A particle in a floor plan of 14 rectangles

· · A B ·
C D E F ·
G H I J K
L M N · ·

The columns are 1, 1, 4, 1 and 2 wide, and the rows, from the top, 3, 1, 4 and 2 high. Bound the lowest eigenvalue λ of the continuum −∇² in the lettered region, with ψ = 0 on its walls. Where is the coarse lower bound's slack?

Bounds are rounded outwards (lower ones down, upper ones up). Gaps come from the printed bounds.

Enlarging the region lowers λ, so the enclosing 9×10 box gives λ ≥ π²(1/81 + 1/100) ≥ 0.2205. Rounding it into a disc of the same area 70 also lowers it (Faber–Krahn), so λ ≥ 2.4048²π/70 ≥ 0.2595. Along a wall-to-wall chord of length ℓ, the kinetic energy is at least π²/ℓ² per unit probability. Summed over the axis-parallel chords through a point, 1/ℓ² is 1/100 + 1/81 = 181/8100 in I; 1/81 + 1/64 = 145/5184 in J; 1/100 + 1/49 = 149/4900 in E; 1/81 + 1/49 = 130/3969 in G and H; 1/64 + 1/49 = 113/3136 in F; 1/100 + 1/36 = 17/450 in N; and no less in A, B, C, D, K, L and M. So λ ≥ 181π²/8100 ≥ 0.2205.

The inscribed 6×7 rectangle CDEGHILMN gives λ ≤ 85π²/1764 ≤ 0.4756. A better trial state mixes the normalized ground states of four rectangles, each extended by zero: u₁ on CDEGHILMN (6×7, level 0.4756), u₂ on ABEFIJ (5×8, level 0.5490), u₃ on AEIN (4×10, level 0.7156) and u₄ on GHIJK (9×4, level 0.7387). Where they overlap, (∫uᵢuⱼ, ∫∇uᵢ·∇uⱼ) is (0.435, 0.0596) for u₁u₂; (0.685, 0.255) for u₁u₃; (0.703, 0.228) for u₁u₄; (0.865, 0.426) for u₂u₃; (0.529, 0.147) for u₂u₄; (0.589, 0.129) for u₃u₄. These are rounded to the safe side, and ψ = 5u₁ + 4u₂ − u₃ + u₄ has ∫ψ² ≥ 56.714 and ∫|∇ψ|² ≤ 21.7523, so λ ≤ 0.3836.

Hersch's method gives each shared edge its own number p, and adds p∫ψ² over that edge to the energy on one side and −p∫ψ² on the other, which changes nothing in total. Each rectangle then separates into intervals with these Robin coefficients at their ends (∞ at walls), and λ is at least the lowest rectangle's level. The table gives each interval's two coefficients and its ground state, with rounded constants and coordinates measured within the rectangle, and adds up the exact levels, each rounded down.

rectangle | x ends: ground state | y ends: ground state | level ≥
A | (∞, 0.89): sin(0.631x) | (−0.42, ∞): sinh(0.302(3−y)) | 0.398 − 0.092 = 0.306
B | (−0.89, ∞): sin(0.568(1−x)) | (−0.33, ∞): sin(0.0577(3−y)) | 0.322 + 0.003 = 0.325
C | (∞, −1.1): sinh(0.553x) | (−0.78, ∞): sin(0.795(1−y)) | −0.307 + 0.631 = 0.324
D | (1.1, −1.01): sinh(0.996x + 1.5) | (−0.52, ∞): sin(1.14(1−y)) | −0.994 + 1.309 = 0.315
E | (1.01, 0.62): sin(0.501x + 0.46) | (−0.25, 0.42): sin(0.248(1−y) + 0.53) | 0.250 + 0.061 = 0.311
F | (−0.62, ∞): sin(1.03(1−x)) | (−0.73, 0.33): cosh(0.857(1−y) + 0.41) | 1.057 − 0.735 = 0.322
G | (∞, −0.96): sin(0.345x) | (0.41, 0.78): sin(0.448(4−y) + 0.52) | 0.119 + 0.200 = 0.319
H | (0.96, −0.4): sin(0.385x + 0.38) | (0.36, 0.52): cos(0.407y − 0.72) | 0.148 + 0.166 = 0.314
I | (0.4, 0.45): cos(0.405x − 0.78) | (0.5, 0.25): cos(0.377y − 0.92) | 0.163 + 0.142 = 0.305
J | (−0.45, 0.69): sinh(0.256(1−x) + 0.39) | (∞, 0.73): sin(0.611y) | −0.066 + 0.373 = 0.307
K | (−0.69, ∞): sinh(0.555(2−x)) | (∞, ∞): sin(πy/4) | −0.308 + 0.616 = 0.308
L | (∞, −0.94): sin(0.422x) | (∞, −0.41): sin(0.361y) | 0.177 + 0.130 = 0.307
M | (0.94, −0.42): sin(0.326x + 0.33) | (∞, −0.36): sin(0.446y) | 0.106 + 0.198 = 0.304
N | (0.42, ∞): sin(0.555(4−x)) | (∞, −0.5): y | 0.307

Hence λ ≥ 0.304, set by M. Subdividing tightens this. Each row below uses the optimal p on its grid for the lower bound, and Rayleigh–Ritz with piecewise biquadratic functions for the upper one. Graded parts grow as 1:3:5:… from both ends.

parts per side | numbers p | functions | lower | upper | gap/upper | time
1 | 19 | 39 | 0.307 | 0.334 | 8.1% | 8 ms
2 equal | 94 | 189 | 0.313 | 0.330 | 5.2% | 20 ms
4 equal | 412 | 825 | 0.3200 | 0.3279 | 2.4% | 40 ms
8 equal | 1720 | 3441 | 0.3236 | 0.3272 | 1.1% | 0.1 s
8 graded | 1720 | 3441 | 0.3251 | 0.3269 | 0.55% | 0.1 s
16 graded | 7024 | 14049 | 0.32629 | 0.32679 | 0.15% | 0.6 s

The certificate's 0.304 closes 66% of the gap between Faber–Krahn's 0.2595 and the upper bound 0.32679.

With undivided rectangles, the best p makes all 14 levels equal, and their Lagrange multipliers act as probabilities. On the best trial state the 14 inequalities have a total slack of 0.32679 − 0.307 ≈ 0.020. The shares, uncertified, are:

rectangle | multiplier | trial probability | slack
I | 62.8% | 64.6% | 39.4%
E | 10.1% | 9.7% | 19.6%
H | 6.0% | 6.3% | 1.1%
A | 6.2% | 6.0% | 5.7%
J | 5.5% | 4.7% | 19.2%
N | 4.7% | 4.5% | 6.5%
K | 1.7% | 1.3% | 4.0%
G | 0.9% | 1.0% | 0.2%
M | 0.8% | 0.7% | 0.1%
F | 0.5% | 0.5% | 2.0%
D | 0.3% | 0.3% | 2.2%
the other three together | 0.5% | 0.4% | <0.1%